Casimir inequalities for a spin-½ Heisenberg strip with three sites, one triangle and one hexagon per cell

Each cell n ∈ ℤ has spins aₙ, bₙ and cₙ of length ½ (ħ = 1), and

H = Σₙ [aₙ·bₙ + aₙ·aₙ₊₁ + aₙ·bₙ₊₁ + bₙ·cₙ₊₁ + cₙ·aₙ₊₂].

Bound the ground-state energy per cell, e, in exact rationals by adding angular momenta.

Bounds and percentage ranges are rounded outwards (lower ends down, upper ends up), but a fraction's decimal after ≈ is rounded to the nearest. The gap and percentages come from the printed bounds.

Averaged over n, let x = ⟨aₙ·bₙ⟩, y = ⟨aₙ·aₙ₊₁⟩, z = ⟨aₙ·bₙ₊₁⟩, u = ⟨bₙ·cₙ₊₁⟩ and v = ⟨cₙ·aₙ₊₂⟩, so that e = x + y + z + u + v. A block here is two groups of spins, with one coupling inside each and one between them. The pairs in a group of total length A add up to [A(A + 1) − Σs(s + 1)]/2, and groups of lengths A ≥ B have a scalar product in [−B(A + 1), AB]. A block's lowest level is a linear inequality on the means, and a linear program combines these.

Single bonds give x ≥ −3/4, y ≥ −3/4, z ≥ −3/4, u ≥ −3/4 and v ≥ −3/4, so e ≥ −3/4 − 3/4 − 3/4 − 3/4 − 3/4 = −15/4 = −3.75.

Blocks of three spins:
- (a₁ + a₂ + b₂)² ≥ 3/4 (spin ½ or more) puts its three pairs' sum at or above (3/4 − 3×3/4)/2, so x + y + z ≥ −3/4 (the last optimum had −9/4).
- c₂·(b₁ + a₄) ≥ −½×(1 + 1), so u + v ≥ −1 (was −3/2).
Then e = (x + y + z) + (u + v) ≥ −3/4 − 1 = −7/4 = −1.75. An optimal point is x = −1/2, y = −1/2, z = 1/4, u = −1/2, v = −1/2. Such blocks of four, five or six gain nothing in x, y, z, u and v alone.

All two-group blocks of up to six among nine consecutive spins (ordered a₁, b₁, c₁, a₂, …), with 24 unknowns, give e ≥ −1.6895 from 21 inequalities, a separate certificate that is not printed.

From above, take products of blocks in which two groups at full length are coupled to their least total spin. The projection theorem gives the moments, and a bond between blocks has their product. Periods of 1, 2 and 3 cells were searched.
- Single spins, repeated every two cells: point a₁, b₂, c₂ up and b₁, c₁, a₂ down. Then x = −1/4, y = −1/4, z = 1/4, u = −1/4 and v = −1/4, so e ≤ −3/4 = −0.75.
- Pairs, repeated every two cells: couple b₁ with c₂ to a singlet, so that ⟨b₁·c₂⟩ = −3/4; likewise c₁ with a₃; likewise a₂ with b₂. Then x = (0 − 3/4)/2 = −3/8, y = 0, z = 0, u = (−3/4 + 0)/2 = −3/8 and v = (−3/4 + 0)/2 = −3/8, so e ≤ −9/8 = −1.125.
- Up to five spins, repeated every two cells: couple a₁ + c₂ (spin 1) with b₁ to total spin ½, pointing up, so that, for example, ⟨a₁·b₁⟩ = −1/2, ⟨aᶻ₁⟩ = 1/3 and ⟨bᶻ₁⟩ = −1/6; likewise a₂ + c₃ with b₂, pointing down. Then x = −1/2, y = −1/9, z = 1/18, u = −1/2 and v = −1/9, so e ≤ −7/6 ≈ −1.1667.

Numerically, locally translation-invariant density matrices on 11 spins certify e ≥ −1.575 (0.7 s for the best cluster tried), and a matrix-product state of bond dimension 32 certifies e ≤ −1.419 (2 s). The gap between the rational bounds −1.6895 (from all two-group blocks) and −7/6 is 0.523, about 37% of |e| ≈ 1.419. By the numerical bounds, the rational lower bound's own error is 21 to 52% of that gap.

The matrix-product state has x = −0.184, y = −0.307, z = −0.035, u = −0.603 and v = −0.291 (uncertified). Its excess over −7/4, which includes its own error, is the sum of each inequality's slack times its multiplier:

inequality | slack | multiplier | product
x + y + z ≥ −3/4 | 0.224 | 1 | 0.224
u + v ≥ −1 | 0.106 | 1 | 0.106

These products, from the rounded means, add up to 0.330.

With coupling J on the v bonds, e = x + y + z + u + Jv. Leaving out the uncoupled pairs, the inequalities above give:

J | optimal x, y, z, u, v | e ≥
0 to 1 | −1/4, −1/4, −1/4, −3/4, −1/4 | −3/2 − (1/4)J
1 to 4 | −1/4, −1/4, −1/4, −1/4, −3/4 | −1 − (3/4)J